Three-index conditions on a few orbitals: dimethyl disulfide (CH₃SSCH₃), (8e, 8o)

The model geometry is C2, with these bond lengths in Å: C1–S1, C2–S2 1.83; S1–S2 2.03; C1–H1, C2–H4 1.08; C1–H2, C2–H6 1.09; C1–H3, C2–H5 1.08. Angles: S2–S1–C1 102°, H1–C1–S1 109°, H2–C1–S1 110°, H3–C1–S1 106°. Dihedrals: C2–S2–S1–C1 90°, S2–S1–C1–H1 56°, H2–C1–S1–S2 −65°, H3–C1–S1–S2 175°. H is the Coulomb Hamiltonian of 8 electrons in the 8 natural orbitals of a ¹A CASSCF/cc-pVDZ solution, with 21 inner orbitals (11 a, 10 b) kept full. This finite model is defined by its integrals in double precision, and its lower bounds say nothing about the continuum.

Orbitals (C2 labels; main atomic weights):
1 (b): σ(C–H); C 2p 33%, H3/H5 1s 30%, C 2s 20%
2 (a): σ(C–H); C 2p 33%, H3/H5 1s 26%, C 2s 21%
3 (a): σ(C–H); C 2p 54%, H2/H6 1s 26%
4 (b): σ(C–H); C 2p 56%, H2/H6 1s 29%
5 (a): σ*(C1–H2, C2–H6); H2/H6 1s 50%, C 2p 24%
6 (b): σ*(C1–H2, C2–H6); H2/H6 1s 46%, C 2p 21%
7 (b): σ*(C1–H3, C2–H5); H3/H5 1s 48%, C 2p 36%
8 (a): σ*(C1–H3, C2–H5); H3/H5 1s 50%, C 2p 33%

The determinant Φ with occupations |22220000⟩ lies at −874.2912 hartree. E is H's lowest singlet eigenvalue, in millihartree (mEh) from there, and −E will be called the correlation energy. On which orbitals must T1 and T2′ be imposed to mend the DQG lower bound?

Energy bounds are rounded outwards (lower ones down, upper ones up). The gaps and percentages that follow come from the printed numbers.

⟨H⟩ is linear in the one- and two-electron density matrices (the moments), so its minimum under conditions that every state obeys is a lower bound, here certified in interval arithmetic. The minimizing moments are called the optimum. With annihilators a, occupations n = a†a and their total N, ⟨B†B⟩ ≥ 0 for any linear combination B of monomials aa (D), a†a† (Q) or a†a (G). For aaa (T1) or a†aa (T2), the three-electron terms cancel in ⟨B†B + BB†⟩ ≥ 0. T2′ is ⟨B†B + CC†⟩ ≥ 0, where C is of type a†aa and B adds single annihilators to it. The moments are spin-invariant, and obey the sum rules ⟨X(N − 8)⟩ = ⟨XS_z⟩ = 0 for X = 1 or a†a.

Full CI (900 ¹A functions) gives a state Ψ with the leading weights |22220000⟩ 0.965, |22111100⟩ 0.0028, |22110011⟩ 0.0023, |11221100⟩ 0.0018, |12120011⟩ 0.0017, |11220011⟩ 0.0017 and occupations 1.983, 1.983, 1.981, 1.981, 0.019, 0.018, 0.018, 0.018. Ψ proves E ≤ −67.9401 and is numerically exact, so a lower bound's gap to that is its own slack. DQG gives E ≥ −69.873 in 0.5 s, a gap of 1.9329 mEh, or 2.8% of the correlation energy.

Restricted to k orbitals, T1 and T2′ are matrices with one row for each operator, or k(2k² − k + 1) spin-adapted rows. The DQG optimum, with (uncertified) occupations 1.982, 1.982, 1.981, 1.981, 0.019, 0.018, 0.019, 0.019, violates them by over 10⁻⁵ on 0 of the 28 pairs, 7 of the 56 triples and 42 of the 70 quadruples of orbitals. An eigenvalue is the least value of a condition's mean square over B with coefficients of norm 1. Each line below adds the conditions on one of the most violated sets to DQG, or on all sets of a size at once, as separate matrices.
orbitals | rows | lowest eigenvalue | E ≥ | DQG gap closed
{5,6,7} | 48 | −0.00095 | −69.873 | 0%
{6,7,8} | 48 | −0.00087 | −69.873 | 0%
{5,7,8} | 48 | −0.00053 | −69.873 | 0%
{5,6,7,8} | 116 | −0.0031 | −69.857 | 0.8%
{1,4,6,7} | 116 | −0.0028 | −69.872 | 0.1%
{2,3,5,8} | 116 | −0.0026 | −69.872 | 0.1%
{1,4,5,8} | 116 | −0.0023 | −69.873 | 0%
all pairs | 392 | – | −69.873 | 0%
all triples | 2688 | – | −69.872 | 0.1%
all quadruples | 8120 | – | −69.856 | 0.9%

Now grow the best of those quadruples, 5, 6 [σ*(C1–H2, C2–H6)] and 7, 8 [σ*(C1–H3, C2–H5)], by adding each time the orbital that exposes the lowest eigenvalue. The DQG optimum violates T2′ on the set. Take B₁ = a†₅↓a₇↑a₆↑, B₂ = a†₆↓a₇↑a₅↑ and B₃ = a†₇↓a₈↑a₇↑ (braces are anticommutators).
rounded mean of | Ψ | DQG
{B₁†, B₁} = (1−n₅↓)n₆↑n₇↑ + n₅↓(1−n₆↑)(1−n₇↑) = n₅↓ − n₅↓n₆↑ − n₅↓n₇↑ + n₆↑n₇↑ | 0.0049 | 0.0077
{B₂†, B₂} = n₅↑(1−n₆↓)n₇↑ + (1−n₅↑)n₆↓(1−n₇↑) | 0.0045 | 0.0017
{B₃†, B₃} = n₇↑(1−n₇↓)n₈↑ + (1−n₇↑)n₇↓(1−n₈↑) | 0.0020 | 0.0001
{B₁†, B₂} = −[n₇↑ + (1−n₇↑)]a†₆↑a†₆↓a₅↓a₅↑ = −a†₆↑a†₆↓a₅↓a₅↑ | −0.0036 | −0.0036
{B₁†, B₃} = −[n₇↑ + (1−n₇↑)]a†₆↑a†₇↓a₈↑a₅↓ = −a†₆↑a†₇↓a₈↑a₅↓ | −0.0007 | −0.0011
{B₂†, B₃} = −[n₇↑ + (1−n₇↑)]a†₅↑a†₇↓a₈↑a₆↓ = −a†₅↑a†₇↓a₈↑a₆↓ | −0.0007 | −0.0005
For B = B₁ + 2B₂ + 2B₃, the last column gives ⟨B†B + BB†⟩ = 0.0077 + 4×0.0017 + 4×0.0001 − 4×0.0036 − 4×0.0011 − 8×0.0005 = −0.0079, against 0.0081 in Ψ. With 116 rows on {5,6,7,8} (0.6 s), E ≥ −69.857: 0.8% of the DQG gap is closed.

Adding orbital 1, 2, 3 or 4 would expose an eigenvalue of −0.0011, −0.00061, −0.00048 or −0.00057, so 1 [σ(C–H)] is next. The previous optimum violates T1 on the enlarged set. Take B₁ = a₈↑a₇↑a₁↓, B₂ = a₇↑a₅↑a₁↓ and B₃ = a₆↑a₅↑a₁↓.
rounded mean of | Ψ | optimum
{B₁†, B₁} = n₁↓n₇↑n₈↑ + (1−n₁↓)(1−n₇↑)(1−n₈↑) = 1 − n₁↓ − n₇↑ − n₈↑ + n₁↓n₇↑ + n₁↓n₈↑ + n₇↑n₈↑ | 0.00367 | 0.00303
{B₂†, B₂} = n₁↓n₅↑n₇↑ + (1−n₁↓)(1−n₅↑)(1−n₇↑) | 0.00447 | 0.00171
{B₃†, B₃} = n₁↓n₅↑n₆↑ + (1−n₁↓)(1−n₅↑)(1−n₆↑) | 0.00470 | 0.00145
{B₁†, B₂} = −[n₁↓n₇↑ − (1−n₁↓)(1−n₇↑)]a†₈↑a₅↑ = (1 − n₁↓ − n₇↑)a†₈↑a₅↑ | −0.00069 | −0.00164
{B₁†, B₃} = [n₁↓ + (1−n₁↓)]a†₇↑a†₈↑a₆↑a₅↑ = a†₇↑a†₈↑a₆↑a₅↑ | 0.00000 | −0.00081
{B₂†, B₃} = [n₁↓n₅↑ − (1−n₁↓)(1−n₅↑)]a†₇↑a₆↑ = −(1 − n₁↓ − n₅↑)a†₇↑a₆↑ | −0.00077 | −0.00117
For B = B₁ + B₂ + B₃, the last column gives ⟨B†B + BB†⟩ = 0.00303 + 0.00171 + 0.00145 − 2×0.00164 − 2×0.00081 − 2×0.00117 = −0.00105, against 0.00992 in Ψ.
The previous optimum violates T2′ on the enlarged set. Take B₁ = a†₅↓a₈↑a₅↑, B₂ = a†₆↓a₈↑a₆↑, B₃ = a†₁↓a₈↑a₁↑ and B₄ = a†₇↓a₈↑a₇↑.
rounded mean of | Ψ | optimum
{B₁†, B₁} = n₅↑(1−n₅↓)n₈↑ + (1−n₅↑)n₅↓(1−n₈↑) = n₅↓ − n₅↑n₅↓ + n₅↑n₈↑ − n₅↓n₈↑ | 0.004770 | 0.004775
{B₂†, B₂} = n₆↑(1−n₆↓)n₈↑ + (1−n₆↑)n₆↓(1−n₈↑) | 0.004887 | 0.003777
{B₃†, B₃} = n₁↑(1−n₁↓)n₈↑ + (1−n₁↑)n₁↓(1−n₈↑) | 0.005903 | 0.002130
{B₄†, B₄} = n₇↑(1−n₇↓)n₈↑ + (1−n₇↑)n₇↓(1−n₈↑) | 0.002019 | 0.001244
{B₁†, B₂} = [n₈↑ + (1−n₈↑)]a†₅↑a†₆↓a₆↑a₅↓ = a†₅↑a†₆↓a₆↑a₅↓ | −0.003623 | −0.003637
{B₁†, B₃} = [n₈↑ + (1−n₈↑)]a†₁↓a†₅↑a₅↓a₁↑ = a†₁↓a†₅↑a₅↓a₁↑ | −0.000206 | 0.000354
{B₁†, B₄} = [n₈↑ + (1−n₈↑)]a†₅↑a†₇↓a₇↑a₅↓ = a†₅↑a†₇↓a₇↑a₅↓ | −0.000768 | −0.001100
{B₂†, B₃} = [n₈↑ + (1−n₈↑)]a†₁↓a†₆↑a₆↓a₁↑ = a†₁↓a†₆↑a₆↓a₁↑ | −0.000425 | −0.000008
{B₂†, B₄} = [n₈↑ + (1−n₈↑)]a†₆↑a†₇↓a₇↑a₆↓ = a†₆↑a†₇↓a₇↑a₆↓ | −0.000912 | −0.000142
{B₃†, B₄} = [n₈↑ + (1−n₈↑)]a†₁↑a†₇↓a₇↑a₁↓ = a†₁↑a†₇↓a₇↑a₁↓ | 0.000183 | 0.000078
For B = 4B₁ + 4B₂ − B₃ + 4B₄, the last column gives ⟨B†B + BB†⟩ = 16×0.004775 + 16×0.003777 + 0.002130 + 16×0.001244 − 32×0.003637 − 8×0.000354 − 32×0.001100 + 8×0.000008 − 32×0.000142 − 8×0.000078 = −0.000654, against 0.026607 in Ψ. With 230 rows on {1,5,6,7,8} (0.6 s), E ≥ −69.856: 0.9% of the DQG gap is closed.

Adding orbital 2, 3 or 4 would expose an eigenvalue of −0.0018, −0.0016 or −0.0025, so 4 [σ(C–H)] is next. The previous optimum violates T1 on the enlarged set. Take B₁ = a₆↑a₅↑a₄↓, B₂ = a₈↑a₆↑a₁↓ and B₃ = a₆↑a₅↑a₁↓.
rounded mean of | Ψ | optimum
{B₁†, B₁} = n₄↓n₅↑n₆↑ + (1−n₄↓)(1−n₅↑)(1−n₆↑) = 1 − n₄↓ − n₅↑ − n₆↑ + n₄↓n₅↑ + n₄↓n₆↑ + n₅↑n₆↑ | 0.00414 | 0.00355
{B₂†, B₂} = n₁↓n₆↑n₈↑ + (1−n₁↓)(1−n₆↑)(1−n₈↑) | 0.00408 | 0.00251
{B₃†, B₃} = n₁↓n₅↑n₆↑ + (1−n₁↓)(1−n₅↑)(1−n₆↑) | 0.00470 | 0.00222
{B₁†, B₂} = −[n₆↑ + (1−n₆↑)]a†₄↓a†₅↑a₈↑a₁↓ = −a†₄↓a†₅↑a₈↑a₁↓ | 0.00098 | −0.00004
{B₁†, B₃} = [n₅↑n₆↑ − (1−n₅↑)(1−n₆↑)]a†₄↓a₁↓ = −(1 − n₅↑ − n₆↑)a†₄↓a₁↓ | −0.00307 | −0.00240
{B₂†, B₃} = −[n₁↓n₆↑ − (1−n₁↓)(1−n₆↑)]a†₈↑a₅↑ = (1 − n₁↓ − n₆↑)a†₈↑a₅↑ | −0.00072 | −0.00141
For B = 2B₁ + 2B₂ + 3B₃, the last column gives ⟨B†B + BB†⟩ = 4×0.00355 + 4×0.00251 + 9×0.00222 − 8×0.00004 − 12×0.00240 − 12×0.00141 = −0.00182, against 0.03754 in Ψ.
The previous optimum violates T2′ on the enlarged set. Take B₁ = a†₁↓a₅↑a₄↑, B₂ = a†₅↓a₈↑a₅↑, B₃ = a†₆↓a₈↑a₆↑ and B₄ = a†₇↓a₈↑a₇↑, with {B₁†, B₃} = {B₁†, B₄} = 0.
rounded mean of | Ψ | optimum
{B₁†, B₁} = (1−n₁↓)n₄↑n₅↑ + n₁↓(1−n₄↑)(1−n₅↑) = n₁↓ − n₁↓n₄↑ − n₁↓n₅↑ + n₄↑n₅↑ | 0.006923 | 0.006364
{B₂†, B₂} = n₅↑(1−n₅↓)n₈↑ + (1−n₅↑)n₅↓(1−n₈↑) | 0.004770 | 0.004740
{B₃†, B₃} = n₆↑(1−n₆↓)n₈↑ + (1−n₆↑)n₆↓(1−n₈↑) | 0.004887 | 0.003870
{B₄†, B₄} = n₇↑(1−n₇↓)n₈↑ + (1−n₇↑)n₇↓(1−n₈↑) | 0.002019 | 0.001260
{B₁†, B₂} = −[n₅↑ + (1−n₅↑)]a†₄↑a†₅↓a₈↑a₁↓ = −a†₄↑a†₅↓a₈↑a₁↓ | 0.000522 | 0.001199
{B₂†, B₃} = [n₈↑ + (1−n₈↑)]a†₅↑a†₆↓a₆↑a₅↓ = a†₅↑a†₆↓a₆↑a₅↓ | −0.003623 | −0.003654
{B₂†, B₄} = [n₈↑ + (1−n₈↑)]a†₅↑a†₇↓a₇↑a₅↓ = a†₅↑a†₇↓a₇↑a₅↓ | −0.000768 | −0.001011
{B₃†, B₄} = [n₈↑ + (1−n₈↑)]a†₆↑a†₇↓a₇↑a₆↓ = a†₆↑a†₇↓a₇↑a₆↓ | −0.000912 | −0.000235
For B = B₁ − 4B₂ − 4B₃ − 4B₄, the last column gives ⟨B†B + BB†⟩ = 0.006364 + 16×0.004740 + 16×0.003870 + 16×0.001260 − 8×0.001199 − 32×0.003654 − 32×0.001011 − 32×0.000235 = −0.002108, against 0.019867 in Ψ. With 402 rows on {1,4,5,6,7,8} (1.0 s), E ≥ −69.839: 1.8% of the DQG gap is closed.

Adding orbital 2 or 3 would expose an eigenvalue of −0.0018 or −0.0021, so 3 [σ(C–H)] is next. The previous optimum violates T1 on the enlarged set. Take B₁ = a₈↑a₆↑a₄↑, B₂ = a₇↑a₆↑a₃↑, B₃ = a₇↑a₅↑a₄↑ and B₄ = a₈↑a₅↑a₃↑.
rounded mean of | Ψ | optimum
{B₁†, B₁} = n₄↑n₆↑n₈↑ + (1−n₄↑)(1−n₆↑)(1−n₈↑) = 1 − n₄↑ − n₆↑ − n₈↑ + n₄↑n₆↑ + n₄↑n₈↑ + n₆↑n₈↑ | 0.00515 | 0.00448
{B₂†, B₂} = n₃↑n₆↑n₇↑ + (1−n₃↑)(1−n₆↑)(1−n₇↑) | 0.00498 | 0.00404
{B₃†, B₃} = n₄↑n₅↑n₇↑ + (1−n₄↑)(1−n₅↑)(1−n₇↑) | 0.00448 | 0.00368
{B₄†, B₄} = n₃↑n₅↑n₈↑ + (1−n₃↑)(1−n₅↑)(1−n₈↑) | 0.00462 | 0.00333
{B₁†, B₂} = [n₆↑ + (1−n₆↑)]a†₄↑a†₈↑a₇↑a₃↑ = a†₄↑a†₈↑a₇↑a₃↑ | −0.00249 | −0.00202
{B₁†, B₃} = [n₄↑ + (1−n₄↑)]a†₆↑a†₈↑a₇↑a₅↑ = a†₆↑a†₈↑a₇↑a₅↑ | −0.00009 | 0.00025
{B₁†, B₄} = [n₈↑ + (1−n₈↑)]a†₄↑a†₆↑a₅↑a₃↑ = a†₄↑a†₆↑a₅↑a₃↑ | 0.00225 | 0.00164
{B₂†, B₃} = [n₇↑ + (1−n₇↑)]a†₃↑a†₆↑a₅↑a₄↑ = a†₃↑a†₆↑a₅↑a₄↑ | 0.00249 | 0.00207
{B₂†, B₄} = [n₃↑ + (1−n₃↑)]a†₆↑a†₇↑a₈↑a₅↑ = a†₆↑a†₇↑a₈↑a₅↑ | −0.00009 | 0.00014
{B₃†, B₄} = [n₅↑ + (1−n₅↑)]a†₄↑a†₇↑a₈↑a₃↑ = a†₄↑a†₇↑a₈↑a₃↑ | −0.00239 | −0.00194
For B = B₁ + B₂ − B₃ − B₄, the last column gives ⟨B†B + BB†⟩ = 0.00448 + 0.00404 + 0.00368 + 0.00333 − 2×0.00202 − 2×0.00025 − 2×0.00164 − 2×0.00207 − 2×0.00014 − 2×0.00194 = −0.00059, against 0.00035 in Ψ. With 644 rows on {1,3,4,5,6,7,8} (2.4 s), E ≥ −69.104: 40% of the DQG gap is closed.

Orbital 2 [σ(C–H)] comes last. With 968 rows on {1,2,3,4,5,6,7,8} (6.7 s), E ≥ −67.9552: 99.2% of the DQG gap is closed, and 0.0151 mEh (0.022% of the correlation energy) is left.

Leaving one orbital out loses part of the full gain, from DQG to T1 and T2′ on all orbitals:
orbital | occupation in Ψ | E ≥ | share of the full gain lost
1 [σ(C–H)] | 1.983 | −69.123 | 61%
2 [σ(C–H)] | 1.983 | −69.104 | 60%
3 [σ(C–H)] | 1.981 | −68.946 | 52%
4 [σ(C–H)] | 1.981 | −69.001 | 55%
5 [σ*(C1–H2, C2–H6)] | 0.019 | −69.252 | 68%
6 [σ*(C1–H2, C2–H6)] | 0.018 | −69.234 | 67%
7 [σ*(C1–H3, C2–H5)] | 0.018 | −69.116 | 61%
8 [σ*(C1–H3, C2–H5)] | 0.018 | −69.140 | 62%